The spin of six strongly repelling electrons on a seven-site cluster with 13 bonds

The seven sites have one orbital each, and the 13 bonds are 1–2–3–4–5–6, 1–3, 1–4, 2–4, 2–5, 2–6, 2–7, 3–7 and 4–6. The Hamiltonian is H = −t Σ hᵢⱼ + U Σ nᵢ↑nᵢ↓, where hᵢⱼ = Σσ (c†ᵢσ cⱼσ + h.c.) hops along a bond. Here t = 1, so energies are in units of t.

This finite Hubbard model holds six electrons, and E(S) is its lowest energy with total spin S. Which spin does the ground state have at large U, and from which U on can that be proved?

Each U that suffices for the proof is rounded up, as are bounds marked ≤. Ratios come from the printed numbers.

The one-electron levels are −4.02334, −1.23540, −0.26089, 1 (twice), 1.64892 and 1.87070. The fully polarized state fills the lowest six, for an energy of −1.8707 at any U. There is one hole, and the product of the matrix elements −t is negative around the loop through sites 1, 2 and 3, so Nagaoka's sign condition fails. Let T be the hopping, P project on states with no doubly occupied site, and Q = 1 − P. At U = ∞ only PTP is left.

S | multiplets in P | in Q | lowest of T | lowest of PTP
0 | 35 | 455 | −11.0393 | −2.89123
1 | 63 | 525 | −9.7784 | −2.80471
2 | 35 | 105 | −7.5430 | −2.63300
3 | 7 | 0 | −1.8707 | −1.87070

The singlet wins at U = ∞, and since that state feels no repulsion, its energy E* ≈ −2.89123 is an upper bound at every U. For another spin, let γ be the height of PTP above E*, and κ the depth of T below E*, so that Q(H − E*)Q ≥ U − κ. With B = QTP, the Schur complement shows that this spin lies above E* once U > κ + ‖B(PTP − E*)⁻¹B†‖, and more crudely once U > κ + ‖B‖²/γ. For S = 1 the crude value is about 6.8872 + 23.25/0.08652. Keeping all of QHQ gives the exact U at which the spin passes E*. Each value is rounded up and verified (0.1 s in all), and covers every larger U. S = 3 has no states in Q, and stays above E*.

S | κ | γ | ‖B‖² | U that suffices: crude | with the resolvent | with all of QHQ
1 | 6.8872 | 0.08652 | 23.25 | 276 | 268 | 260
2 | 4.6518 | 0.25823 | 18.32 | 75.6 | 71.3 | 65.6

So the ground state is a singlet for every U ≥ 260. The crude test asks for 1.06 times that, and the resolvent for 1.03 times. The singlet's own energy is lower at finite U, and an upper bound found at one U holds for all smaller U. Using it in place of E* extends the proof a step at a time.

from U | E(0) ≤ | first other spin to reach it | proved down to U
260 | −2.9862 | 1 | 124
124 | −3.0898 | 1 | 78.2
78.2 | −3.2048 | 1 | 55.5
55.5 | −3.3309 | 1 | 42
42 | −3.4688 | 1 | 33
33 | −3.6214 | 1 | 26.7
26.7 | −3.7864 | 1 | 22
22 | −3.9675 | 1 | 18.3

Together these prove S = 0 for all U ≥ 18.3, where we stop. Uncertified values of E(S) − E*, for the spins that depend on U, are:

U | S = 0 | S = 1 | S = 2
10 | −2.194 | −1.903 | −1.271
20 | −1.177 | −0.984 | −0.565
50 | −0.487 | −0.356 | −0.080
100 | −0.246 | −0.137 | 0.089
200 | −0.123 | −0.026 | 0.173
500 | −0.050 | 0.042 | 0.224
1000 | −0.025 | 0.064 | 0.241

Other electron numbers N < 7 go the same way.

N | E* | other S | κ | γ | ‖B‖² | U with the resolvent | with all of QHQ
2 | −6.4676 (S = 0) | 1 | −1.2089 | 1.2089 | 0.00 | 0 | 0
3 | −6.8498 (S = 1/2) | 3/2 | −1.3302 | 1.3302 | 0.00 | 0 | 0
4 | −6.4645 (S = 0) | 1 | 3.0785 | 0.0926 | 19.42 | 201 | 195
4 | the same | 2 | −1.9449 | 1.9449 | 0.00 | 0 | 0
5 | −5.2871 (S = 1/2) | 3/2 | 3.2559 | 0.4755 | 19.17 | 41.5 | 35.3
5 | the same | 5/2 | −1.7675 | 1.7675 | 0.00 | 0 | 0